A lower bound worked in full for FClN, (3e, 3o)

The model geometry is Cs, with these bond lengths in Å: N–Cl 1.53; Cl–F 1.89. Angle: F–Cl–N 119°. H is the Coulomb Hamiltonian of 3 electrons in the 3 natural orbitals of a ²A″ CASSCF/cc-pVDZ solution, with 15 inner orbitals (12 a′, 3 a″) kept full.

Orbitals (Cs labels; main atomic weights):
1 (a′): nonbonding; F 2p 48%, N 2p 47%
2 (a″): N 2pπ
3 (a′): mixed; N 2p 40%, F 2p 30%

With E_pq = Σ_σ a†_pσ a_qσ, and leaving out the constant energy of the nuclei and inner orbitals, H = Σ h_pq E_pq + ½ Σ (pq|rs)(E_pq E_rs − δ_qr E_ps). The integrals below, rounded to whole millihartrees (mEh), define this finite model, whose lower bounds say nothing about the continuum. Those not related to them by permutation symmetry are zero.
h₁₁ = −1291, h₂₂ = −1274, h₃₃ = −1075, h₁₃ = −97
(11|11) = 479, (22|22) = 635, (33|33) = 461, (11|22) = 387, (11|33) = 458, (22|33) = 403
(12|12) = 16, (13|13) = 222, (23|23) = 16
(11|13) = −48, (12|23) = 14, (13|22) = 170, (13|33) = −23

Enclose its lowest doublet energy E by a trial state and a certificate short enough to check.

Energy bounds are rounded outwards (lower ones down, upper ones up), and floors on eigenvalues and the certificate's constant are rounded down. Gaps come from the printed energies.

The determinant Φ with occupations |210⟩ has E₀ = 2h₁₁ + h₂₂ + (11|11) + 2(11|22) − (12|12) = −2619. These orthogonal functions have its spin:
E₃₁²Φ/2, with coupling to Φ (13|13) = 222, lies −2h₁₁ + 2h₃₃ − (11|11) + (33|33) − 2(11|22) + 2(22|33) + (12|12) − (23|23) = 446 above it
E₃₂E₂₁Φ, with squared norm 2 and coupling to Φ h₁₃ + (11|13) + (12|23) + (13|22) = 39
On Φ and these, H − E₀ has the lower triangle [0; 222, 446; 39, 22, 248]. The coefficients 1, −0.41, −0.07 give E ≤ −2619 − 110.0494/1.1779 ≤ −2712.42. Full CI, which is numerically exact, gives E ≤ −2714.955, so the correlation energy E₀ − E is 95.955 mEh.

On 3 electrons, H is a sum over pairs of K = (h + h′)/2 + v, where h and h′ act on the pair's two electrons and v is their repulsion. A doublet has on average 1.5 singlet and 1.5 triplet pairs. Each costs at least K's lowest eigenvalue for its spin (the D condition). The normalized pair 11 has 2×(−1291)/2 + 479 = −812.0, and 12 has (−1291 − 1274)/2 + 387 ± 16. Here are K's blocks, as rounded lower triangles, each with a floor on its eigenvalues that was proved by exact elimination.
Singlet 11, 13, 22, 33: [−812.0; −136.5, −503.0; 16.0, 19.8, −639.0; 222.0, −101.1, 16.0, −614.0] ≥ −965.0
Singlet 12, 23: [−879.5; 135.5, −755.5] ≥ −966.6
Triplet 12, 23: [−911.5; −107.5, −787.5] ≥ −973.6
Triplet 13: −947.0
So E ≥ −1.5×966.6 − 1.5×973.6 = −2910.3, a gap of 204% of the correlation energy.

Holes give the Q condition. The full shell has the Fock elements F₁₁ = −1291 + 479 + 2×387 − 16 + 2×458 − 222 = 640, F₂₂ = −1274 + 635 + 2×387 − 16 + 2×403 − 16 = 909, F₃₃ = −1075 + 461 + 2×458 − 222 + 2×403 − 16 = 870 and F₁₃ = 158, and the energy tr(h + F) = −1221. Its 3 holes have −F for h and the same repulsion, and form 1.5 singlet and 1.5 triplet pairs.
Singlet 11, 13, 22, 33: [−161.0; −179.6, −75.0; 16.0, 19.8, −274.0; 222.0, −144.2, 16.0, −409.0] ≥ −542.7
Singlet 12, 23: [−371.5; 105.0, −470.5] ≥ −537.1
Triplet 12, 23: [−403.5; −77.0, −502.5] ≥ −544.6
Triplet 13: −519.0
So E ≥ −1221 − 1.5×542.7 − 1.5×544.6 ≥ −2852.0, a gap of 143%.

Subtracting squares first does better. Let γ_pq = ⟨E_pq⟩ and Γ_pq,rs = Σ_στ ⟨a†_pσ a†_qτ a_sτ a_rσ⟩ = Γ_qp,sr = Γ_rs,pq in a real state, so that ⟨H⟩ = Σ h_pq γ_pq + ½ Σ (pr|qs) Γ_pq,rs. ‖B‖² is ⟨B†B⟩ summed over any spin components, and P†_pq = a†_p↑a†_q↓ + a†_q↑a†_p↓ (one term if p = q).
s₁ = ‖P†₁₁ − 0.71P†₁₃ + 0.43P†₃₃‖² = 2.1931 − 1.5041γ₁₁ − 0.689γ₃₃ + 2.0306γ₁₃ + 0.5Γ₁₁,₁₁ + 0.5041Γ₁₃,₁₃ + 0.5041Γ₁₃,₃₁ + 0.09245Γ₃₃,₃₃ − 1.42Γ₁₁,₁₃ + 0.43Γ₁₁,₃₃ − 0.6106Γ₁₃,₃₃
s₂ = ‖P†₁₃ + 0.6P†₁₁ + 0.26P†₃₃‖² = 2.4276 − 1.36γ₁₁ − 1.0676γ₃₃ − 1.72γ₁₃ + 0.18Γ₁₁,₁₁ + Γ₁₃,₁₃ + Γ₁₃,₃₁ + 0.0338Γ₃₃,₃₃ + 1.2Γ₁₁,₁₃ + 0.156Γ₁₁,₃₃ + 0.52Γ₁₃,₃₃
s₃ = ‖E₂₃ + 0.98E₁₂ + 0.45E₂₁ + 0.4E₃₂‖² = 0.2025γ₁₁ + 1.1204γ₂₂ + γ₃₃ + 0.9γ₁₃ + 1.1629Γ₁₂,₂₁ + 1.16Γ₂₃,₃₂ + 0.882Γ₁₁,₂₂ + 1.684Γ₁₂,₂₃ + 2.32Γ₁₃,₂₂ + 0.8Γ₂₂,₃₃

In ⟨H⟩ − 271.3s₁ − 47.1s₂ − 16.2s₃, these coefficients change:
constant: −2.1931×271.3 − 2.4276×47.1 ≥ −709.33
γ₁₁: −1291 + 1.5041×271.3 + 1.36×47.1 − 0.2025×16.2 ≈ −822.16
γ₂₂: −1274 − 1.1204×16.2 ≈ −1292.15
γ₃₃: −1075 + 0.689×271.3 + 1.0676×47.1 − 16.2 ≈ −853.99
γ₁₃: −194 − 2.0306×271.3 + 1.72×47.1 − 0.9×16.2 ≈ −678.47
Γ₁₁,₁₁: 239.5 − 0.5×271.3 − 0.18×47.1 ≈ 95.37
Γ₁₂,₂₁: 16 − 1.1629×16.2 ≈ −2.84
Γ₁₃,₁₃: 458 − 0.5041×271.3 − 47.1 ≈ 274.14
Γ₁₃,₃₁: 222 − 0.5041×271.3 − 47.1 ≈ 38.14
Γ₂₃,₃₂: 16 − 1.16×16.2 ≈ −2.79
Γ₃₃,₃₃: 230.5 − 0.09245×271.3 − 0.0338×47.1 ≈ 203.83
Γ₁₁,₁₃: −96 + 1.42×271.3 − 1.2×47.1 ≈ 232.73
Γ₁₁,₂₂: 16 − 0.882×16.2 ≈ 1.71
Γ₁₁,₃₃: 222 − 0.43×271.3 − 0.156×47.1 ≈ 97.99
Γ₁₂,₂₃: 28 − 1.684×16.2 ≈ 0.72
Γ₁₃,₂₂: 28 − 2.32×16.2 ≈ −9.58
Γ₁₃,₃₃: −46 + 0.6106×271.3 − 0.52×47.1 ≈ 95.16
Γ₂₂,₃₃: 16 − 0.8×16.2 = 3.04
Sharing each, unrounded, among its equal moments gives new integrals, and a new K.
Singlet 11, 13, 22, 33: [−631.42; −75.31, −525.80; 1.71, −6.78, −657.15; 97.99, −172.58, 3.04, −446.34] ≥ −673.71
Singlet 12, 23: [−673.00; 0.74, −672.86] ≥ −673.68
Triplet 12, 23: [−667.32; −0.02, −667.28] ≥ −667.33
Triplet 13: at least −602.08
So E ≥ −709.33 − 1.5×673.71 − 1.5×667.33 = −2720.89, a gap of 6.2%, and with the short trial state −2720.89 ≤ E ≤ −2712.42.

What each square buys, with the weights optimized afresh each time:
square | E ≥ with those up to it | E ≥ with all but it
s₁ | −2748.3 | −2910.2
s₂ | −2733.8 | −2738.3
s₃ | −2720.9 | −2733.8

A semidefinite program over all squares of aa, a†a† and a†a (DQG) certifies −2718.31 (a gap of 3.5%, in 0.01 s). Adding T1 and T2′, the sums of two squares of cubic operators whose three-electron terms cancel, gives −2714.956 (exact but for rounding).